Ground state of a quantum graph with two independent loops and eight Dirichlet ends

The wires are AB, AC, BE, CD, CF, DE, FG, FH, GI, GJ, IL, JK, JM, LM, AO, BO, DO, EO, GO, IO, LO, MO of length 1. On each, the Hamiltonian is −d²/dx². At an end marked O, ψ = 0. At the vertices A to M, ψ is continuous and its outgoing slopes add up to zero. Bound the lowest level λ₁.

Bounds are rounded outwards (lower ones down, upper ones up), and the tabulated energies are rounded up. Gaps come from the printed bounds.

The total length is 22, and cutting FH or JK would isolate a part from O, so rearrangement onto an interval with one free end gives λ₁ ≥ π²/1936 ≥ 0.00509.

The torsion function w solves −w″ = 1. Its vertex values, named after the vertices, obey Σ(own − neighbour's)/ℓ = Σℓ/2, summed over a vertex's wires, of lengths ℓ:

6A − 2B − 2C = 3
−2A + 6B − 2E = 3
−2A + 6C − 2D − 2F = 3
−2C + 6D − 2E = 3
−2B − 2D + 6E = 3
−2C + 6F − 2G − 2H = 3
−F + 4G − I − J = 2
−2F + 2H = 1
−2G + 6I − 2L = 3
−2G + 6J − 2K − 2M = 3
−2J + 2K = 1
−2I + 6L − 2M = 3
−2J − 2L + 6M = 3

So (A, B, C, D, E, F, G, H, I, J, K, L, M) = (59, 49, 89, 59, 49, 110, 79, 123, 57, 97, 110, 53, 63)/26.

wire | ℓ | w, with x from the first end | maximum | ∫w | ∫w²
AB | 1 | 59/26 + 3x/26 − x²/2 | 2.276 at x = 3/26 | 2.1603 | 4.680
AC | 1 | 59/26 + 43x/26 − x²/2 | 89/26 at C | 2.9295 | 8.694
BE | 1 | 49/26 + x/2 − x²/2 | 2.010 at x = 1/2 | 1.9679 | 3.874
CD | 1 | 89/26 − 17x/26 − x²/2 | 89/26 at C | 2.9295 | 8.694
CF | 1 | 89/26 + 17x/13 − x²/2 | 55/13 at F | 3.9103 | 15.346
DE | 1 | 59/26 + 3x/26 − x²/2 | 2.276 at x = 3/26 | 2.1603 | 4.680
FG | 1 | 55/13 − 9x/13 − x²/2 | 55/13 at F | 145/39 | 13.943
FH | 1 | 55/13 + x − x²/2 | 123/26 at H | 178/39 | 20.853
GI | 1 | 79/26 − 9x/26 − x²/2 | 79/26 at G | 2.6987 | 7.344
GJ | 1 | 79/26 + 31x/26 − x²/2 | 97/26 at J | 3.4679 | 12.068
IL | 1 | 57/26 + 9x/26 − x²/2 | 2.252 at x = 9/26 | 2.1987 | 4.838
JK | 1 | 97/26 + x − x²/2 | 55/13 at K | 4.0641 | 16.539
JM | 1 | 97/26 − 21x/26 − x²/2 | 97/26 at J | 3.1603 | 10.131
LM | 1 | 53/26 + 23x/26 − x²/2 | 2.430 at x = 23/26 | 2.3141 | 5.369
AO | 1 | 59/26 − 23x/13 − x²/2 | 59/26 at A | 1.2179 | 1.914
BO | 1 | 49/26 − 18x/13 − x²/2 | 49/26 at B | 40/39 | 1.349
DO | 1 | 59/26 − 23x/13 − x²/2 | 59/26 at D | 1.2179 | 1.914
EO | 1 | 49/26 − 18x/13 − x²/2 | 49/26 at E | 40/39 | 1.349
GO | 1 | 79/26 − 33x/13 − x²/2 | 79/26 at G | 1.6026 | 3.339
IO | 1 | 57/26 − 22x/13 − x²/2 | 57/26 at I | 46/39 | 1.793
LO | 1 | 53/26 − 20x/13 − x²/2 | 53/26 at L | 43/39 | 1.563
MO | 1 | 63/26 − 25x/13 − x²/2 | 63/26 at M | 1.2949 | 2.167

For a positive function, the least value of −w″/w is a lower bound (Barta), so λ₁ ≥ 1/max w ≥ 0.2113. As a trial state, w gives λ₁ ≤ ∫w/∫w² ≈ 51.910/152.44, at most 0.3406.

Grounding one more vertex (ψ = 0 there) gives a lowest level of at most λ₂. The new torsion function peaks at 4.075 for A, 4.423 for B, 3.777 for C, 4.075 for D, 4.423 for E, 33/10 for F, 47/17 for G, 3.759 for H, 4.173 for I, 3.880 for J, 4.302 for K, 4.440 for L and 4.335 for M. With G grounded it has A = 65/34, B = 29/17, C = 43/17, D = 65/34, E = 29/17, F = 77/34, H = 47/17, I = 16/17, J = 30/17, K = 77/34, L = 45/34, M = 26/17 and peaks at H, so Barta gives λ₂ ≥ 0.361.

With more digits, the energy of w is 51.9103/152.444 ≈ 0.34052, and its variance is 22/152.444 − 0.34052² ≈ 0.02836. Temple's bound is 0.34052 − 0.02836/(0.361 − 0.34052), which leaves nothing. Each further step solves −v″ = w and replaces w by v. The table gives its energy and variance, and Temple's bound both with λ₂ ≥ 0.361 and with λ₂ ≥ 0.542, which an exact count of levels proves.

step | upper | variance | lower, with 0.361 | with 0.542 | smaller gap/upper | time so far
1 | 0.3406 | 0.02836 | no bound | 0.1997 | 41% | <1 ms
2 | 0.32343 | 0.001277 | 0.2894 | 0.3175 | 1.8% | 3 ms
3 | 0.3216851 | 0.0001422 | 0.31806 | 0.32103 | 0.20% | 6 ms
4 | 0.3214682 | 1.904×10⁻⁵ | 0.320986 | 0.321381 | 0.027% | 9 ms